A particle in a polyomino of 14 squares with one partition

A B C ·
D E F ·
G H I J
K L M N

A to N are unit squares. A wall of zero thickness stands between I and J. Bound the lowest eigenvalue λ of the continuum −∇² in the lettered region, with ψ = 0 on its walls. Is the five-point finite-difference eigenvalue a bound here?

Bounds are rounded outwards (lower ones down, upper ones up). Gaps and percentages come from the printed bounds.

Enlarging the region lowers λ, so the enclosing 4×4 box gives λ ≥ π²(1/16 + 1/16) ≥ 1.233. Rounding it into a disc of the same area 14 also lowers it (Faber–Krahn), so λ ≥ 2.4048²π/14 ≥ 1.297. Along a wall-to-wall chord of length ℓ, the kinetic energy is at least π²/ℓ² per unit probability. Summed over the axis-parallel chords through a point, 1/ℓ² is 1/16 + 1/16 = 1/8 in K, L and M; 1/16 + 1/9 = 25/144 in A, B, C, D, E, F, G, H and I; 1/16 + 1/4 = 5/16 in N; 1/4 + 1 = 5/4 in J. So λ ≥ π²/8 ≥ 1.233.

The inscribed 3×4 rectangle ABCDEFGHIKLM gives λ ≤ 25π²/144 ≤ 1.714. A better trial state mixes the normalized ground states of two rectangles, each extended by zero: u₁ on ABCDEFGHIKLM (3×4, level 1.714) and u₂ on KLMN (4×1, level 10.49). Where they overlap, (∫uᵢuⱼ, ∫∇uᵢ·∇uⱼ) is (0.213, 0.264) for u₁u₂. These are rounded to the safe side, and ψ = 100u₁ + u₂ has ∫ψ² ≥ 10043.6 and ∫|∇ψ|² ≤ 17203.29, so λ ≤ 1.713.

Hersch's method gives each shared edge its own number p, and adds p∫ψ² over that edge to the energy on one side and −p∫ψ² on the other, which changes nothing in total. Each square then separates into intervals with these Robin coefficients at their ends (∞ at walls), and λ is at least the lowest square's level. The table gives each interval's two coefficients and its ground state, with rounded constants and coordinates measured within the square, and adds up the exact levels, each rounded down.

square | x ends: ground state | y ends: ground state | level ≥
A | (∞, −0.605): sin(1.05x) | (−0.792, ∞): sin(0.774(1−y)) | 1.0955 + 0.5986 = 1.6941
B | (0.605, 0.604): cos(1.05x − 0.52) | (−0.793, ∞): sin(0.772(1−y)) | 1.0964 + 0.5958 = 1.6922
C | (−0.604, ∞): sin(1.05(1−x)) | (−0.793, ∞): sin(0.772(1−y)) | 1.0981 + 0.5958 = 1.6939
D | (∞, −0.61): sin(1.04x) | (−0.009, 0.792): cos(0.781y + 0.012) | 1.0827 + 0.6098 = 1.6925
E | (0.61, 0.604): cos(1.05x − 0.53) | (−0.024, 0.793): cos(0.769y + 0.031) | 1.1005 + 0.5918 = 1.6923
F | (−0.604, ∞): sin(1.05(1−x)) | (−0.022, 0.793): cos(0.771y + 0.029) | 1.0981 + 0.5943 = 1.6924
G | (∞, −0.615): sin(1.03x) | (0.778, 0.009): cos(0.789y − 0.78) | 1.0699 + 0.6232 = 1.6931
H | (0.615, 0.546): cos(1.03x − 0.54) | (0.771, 0.024): cos(0.798y − 0.77) | 1.0560 + 0.6370 = 1.6930
I | (−0.546, ∞): sin(1.12(1−x)) | (0.497, 0.022): cos(0.671y − 0.64) | 1.2447 + 0.4496 = 1.6943
J | (∞, ∞): sin(πx) | (−2.878, ∞): sinh(2.86(1−y)) | 9.8696 − 8.1748 = 1.6948
K | (∞, −0.62): sin(1.03x) | (∞, −0.778): sin(0.798y) | 1.0571 + 0.6371 = 1.6942
L | (0.62, 0.518): cos(1.02x − 0.55) | (∞, −0.771): sin(0.810y) | 1.0360 + 0.6563 = 1.6923
M | (−0.518, 2.13): sin(0.573(1−x) + 0.26) | (∞, −0.497): sin(1.17y) | 0.3282 + 1.3658 = 1.6940
N | (−2.13, ∞): sinh(2.06(1−x)) | (∞, 2.878): sin(2.44y) | −4.2527 + 5.9469 = 1.6942

Hence λ ≥ 1.6922, set by B. Subdividing tightens this. Each row below uses the optimal p on its grid for the lower bound, and Rayleigh–Ritz with piecewise biquadratic functions for the upper one. Graded parts grow as 1:3:5:… from both ends.

parts per side | numbers p | functions | lower | upper | gap/upper | time
1 | 19 | 39 | 1.6930 | 1.7075 | 0.85% | 9 ms
2 equal | 94 | 189 | 1.6966 | 1.7039 | 0.43% | 20 ms
4 equal | 412 | 825 | 1.6992 | 1.7030 | 0.22% | 40 ms
8 equal | 1720 | 3441 | 1.7006 | 1.7026 | 0.12% | 0.2 s
8 graded | 1720 | 3441 | 1.70148 | 1.70231 | 0.049% | 0.2 s
16 graded | 7024 | 14049 | 1.70197 | 1.70224 | 0.016% | 0.8 s

The certificate's 1.6922 closes 98% of the gap between Faber–Krahn's 1.297 and the upper bound 1.70224.

On a box, the five-point Laplacian always underestimates λ. On this region it gives, in floating point:

spacing | inner points | eigenvalue | verdict
1/2 | 39 | 1.67658 | too low
1/3 | 100 | 1.69259 | too low
1/4 | 189 | 1.69780 | too low
1/6 | 451 | 1.70114 | too low
1/8 | 825 | 1.70211 | inside the enclosure
1/12 | 1909 | 1.70261 | too high
1/16 | 3441 | 1.70268 | too high
1/24 | 7849 | 1.70264 | too high

It errs on both sides, so it is no bound of either kind.